Choosing moments to bound the energy of a seven-site piece of the square lattice in the Hubbard model

The sites, with one orbital each, lie on a square grid:

         1   2
 3   4   5   6
     7

The seven nearest-neighbour bonds are 1–2, 3–4–5–6, 1–5, 2–6 and 4–7. The Hamiltonian is H = −t Σ hᵢⱼ + U Σ nᵢ↑nᵢ↓, where hᵢⱼ = Σσ (c†ᵢσ cⱼσ + h.c.) hops along a bond. Here t = 1 and U = 4, so energies are in units of t.

E₀ is the lowest energy of this finite lattice model with six electrons. Which of 11 families of constraints raise a lower bound on it most cheaply?

Bounds are rounded outwards (lower ones down, upper ones up), and in the table of candidates, shares between 1.5% and 2% are rounded down. Unless stated otherwise, gaps and percentages come from the printed numbers.

The one-electron levels are ±2.236, ±1.414 and 0 (three times), so six free electrons leave an open shell, with two in the three orbitals at 0, at a total of −7.30. With the interaction, the best determinant found, with Sᶻ = 1, gives E₀ ≤ −3.9308, and a Lanczos vector of spin 1 over 1225 determinants gives E₀ ≤ −4.5394. Their difference, 0.6086, serves as the correlation energy.

A ground state makes the matrix ⟨A†B⟩ positive semidefinite for A, B in any list of operators, and has ⟨A†(Σnᵢ − 6)⟩ = 0, so the least ⟨H⟩ under these conditions is a lower bound. The first list has 1, cᵢσ, nᵢ, nᵢ↑nᵢ↓, cᵢ↑cᵢ↓, the spins Sᵢ and their adjoints. Averaging over spin rotations and the four permutations of the sites that preserve H leaves 92 unknown moments, and the bound is −7.3006, which up to rounding is no better than dropping the interaction. No state has the optimal moments found. They make site 4 empty, single and double with probabilities p₀ = 0.0003, p₁ = 0.9997 and p₂ = 0.0000, for which Cauchy–Schwarz limits √(⟨h₃₄⟩² + ⟨h₄₅⟩² + ⟨h₄₇⟩²) to √(8p₁)(√p₀ + √p₂) = 0.05, yet they have √(1.241² + 0.894² + 1.241²) = 1.97.

At site 4 the equations of motion are
  [c₄↑, H] = −c₃↑ − c₅↑ − c₇↑ + 4n₄↓c₄↑,
  [n₄↓c₄↑, H] = 4n₄↓c₄↑ − (n₄↓c₃↑ − S⁻₄c₃↓ + c†₃↓c₄↑c₄↓) − (n₄↓c₅↑ − S⁻₄c₅↓ + c†₅↓c₄↑c₄↓) − (n₄↓c₇↑ − S⁻₄c₇↓ + c†₇↓c₄↑c₄↓).
They suggest some of these 11 candidates, each taken together with adjoints, spin-rotated images and i ↔ j:
- Hubbard operators: nᵢ↓cᵢ↑ on the 7 sites
- bond hops: c†ᵢσ cⱼσ′ on the 7 bonds
- bond pairs: cᵢσ cⱼσ′ on the 7 bonds
- spin-dressed electrons: Sᶻᵢcⱼ↑ + S⁻ᵢcⱼ↓ on the 7 bonds
- charge-dressed electrons: nᵢcⱼ↑ on the 7 bonds
- spin-3/2 operators: S⁺ᵢcⱼ↓ on the 7 bonds
- assisted hops: Σσ (nᵢ,−σ − ½)c†ᵢσ cⱼσ on the 7 bonds
- distant spin dressings: Sᶻᵢcₖ↑ + S⁻ᵢcₖ↓ on the 7 pairs i, k two bonds apart
- distant hops: c†ᵢσ cₖσ′ on the 7 pairs i, k two bonds apart
- three-site density matrices: ρ ⪰ 0 on the 9 connected triples
- four-site density matrices: ρ ⪰ 0 on the 9 connected sets of four

Each round tries every candidate left. The table gives the share of the remaining gap that it closes, and in brackets the moments that it adds. Of those that close at least 2% and a third of the round's largest share, the best per added moment is kept. A row ends when its family is kept. We stop after six rounds. Figures for sets whose bounds aren't printed use unrounded values.

candidate | round 1 | round 2 | round 3 | round 4 | round 5 | round 6
Hubbard operators | 61% (34)
bond hops | 44% (86) | 5% (78) | 4% (65) | 1% (50) | 0.3% (29) | 1.8% (10)
bond pairs | 17% (43) | 0% (35) | <0.1% (35) | <0.1% (29) | 3% (14) | 0.2% (4)
spin-dressed electrons | 0% (76) | 53% (94) | 47% (136)
charge-dressed electrons | 16% (76) | 18% (94) | 8% (149) | 14% (155) | 14% (107) | 14% (38)
spin-3/2 operators | 0% (60) | 0% (52) | 0% (34) | 1% (8) | 1% (8) | 0% (4)
assisted hops | 29% (160) | 8% (143) | 4% (143) | 1% (143) | 2% (56) | 0.5% (16)
distant spin dressings | 0% (75) | 58% (86)
distant hops | 0% (90) | 2% (82) | 2% (71) | 1% (55) | 0% (49) | 0.5% (23)
three-site density matrices | 59% (355) | 62% (330) | 33% (312) | 34% (258)
four-site density matrices | 95% (2909) | 89% (2878) | 82% (2816) | 77% (2710) | 65% (2452)

round | added | moments | largest block | seconds for the kept set | E₀ ≥ | gap/correlation energy
1 | Hubbard operators | 126 | 10 | 0.05 | −5.6216 | 178%
2 | distant spin dressings | 212 | 18 | 0.08 | −4.9989 | 76%
3 | spin-dressed electrons | 348 | 26 | 0.2 | −4.7834 | 40%
4 | three-site density matrices | 606 | 26 | 0.5 | −4.7004 | 26%
5 | four-site density matrices | 3058 | 26 | 21 | −4.5964 | 9.4%
6 | charge-dressed electrons | 3096 | 34 | 19 | −4.5885 | 8.1%

The distant spin dressings work together with the Hubbard operators: they raise the bound by under 0.001 in round 1, but by 0.6227 in round 2. Once the distant spin dressings are in, the gain from three-site density matrices falls from 0.672 to 0.152. Leaving one family out of the final set multiplies its gap by 1.72 (Hubbard operators), 1.53 (distant spin dressings), 1.55 (spin-dressed electrons), 1.00 (three-site density matrices), 2.8 (four-site density matrices) and 1.16 (charge-dressed electrons).

Here are some uncertified moments of the optima found, beside the symmetry-averaged trial state's. Spin correlations are left out where the energy needn't fix them yet.

moment | round 1 | round 2 | round 6 | trial state
⟨n₁⟩ | 0.849 | 0.867 | 0.896 | 0.923
⟨n₂⟩ | 0.822 | 0.808 | 0.838 | 0.795
⟨n₃⟩ | 0.912 | 0.924 | 0.882 | 0.909
⟨n₄⟩ | 0.826 | 0.804 | 0.842 | 0.854
⟨n₅⟩ | 0.830 | 0.805 | 0.762 | 0.686
⟨n₁↑n₁↓⟩ | 0.029 | 0.044 | 0.060 | 0.066
⟨n₂↑n₂↓⟩ | 0.032 | 0.040 | 0.051 | 0.047
⟨n₃↑n₃↓⟩ | 0.023 | 0.024 | 0.030 | 0.033
⟨n₄↑n₄↓⟩ | 0.080 | 0.066 | 0.090 | 0.093
⟨n₅↑n₅↓⟩ | 0.039 | 0.051 | 0.061 | 0.051
⟨h₁₂⟩ | 0.980 | 0.901 | 0.870 | 0.892
⟨h₁₅⟩ | 0.856 | 0.780 | 0.789 | 0.765
⟨h₃₄⟩ | 1.090 | 0.961 | 0.940 | 0.926
⟨h₄₅⟩ | 0.789 | 0.887 | 0.923 | 0.930
⟨S₁·S₂⟩ | – | – | −0.259 | −0.240
⟨S₁·S₅⟩ | – | – | −0.172 | −0.117
⟨S₃·S₄⟩ | – | – | −0.224 | −0.234
⟨S₄·S₅⟩ | – | – | −0.133 | −0.122

The mean occupations per one-electron orbital, each rounded on its own, are:

level | round 1 | round 2 | round 6 | trial state
−2.236 | 1.894 | 1.788 | 1.849 | 1.844
−1.414 | 1.750 | 1.657 | 1.701 | 1.699
0.000 | 0.770 | 0.823 | 0.739 | 0.738
1.414 | 0.043 | 0.030 | 0.126 | 0.139
2.236 | 0.004 | 0.057 | 0.107 | 0.104

With the multipliers checked in interval arithmetic, the families kept give −4.5885 ≤ E₀ ≤ −4.5394. For other values of U, here is the bracket with the first list and Hubbard operators, and the share of it that one more family closes. Families that would need 1800 moments or more in the original model are left out.

U | −8 | −2 | 1 | 2 | 8 | 16
E₀ ≤ | −26.196 | −11.055 | −6.329 | −5.568 | −3.543 | −2.859
E₀ ≥ | −26.790 | −11.540 | −6.743 | −6.280 | −4.948 | −4.442
bond hops | 1% | 2% | 7% | 6% | 4% | 2%
bond pairs | 0% | 0% | 0% | 0% | 0% | 0%
spin-dressed electrons | 11% | 11% | 61% | 56% | 55% | 58%
charge-dressed electrons | 23% | 16% | 16% | 15% | 28% | 41%
spin-3/2 operators | 0% | 0% | 0% | 0% | 0% | 0%
assisted hops | 0% | 0% | 0.4% | 1% | 28% | 53%
distant spin dressings | 10% | 37% | 68% | 65% | 46% | 37%
distant hops | 0% | 0% | 6% | 4% | 0.3% | <0.1%
three-site density matrices | 48% | 50% | 63% | 61% | 68% | 77%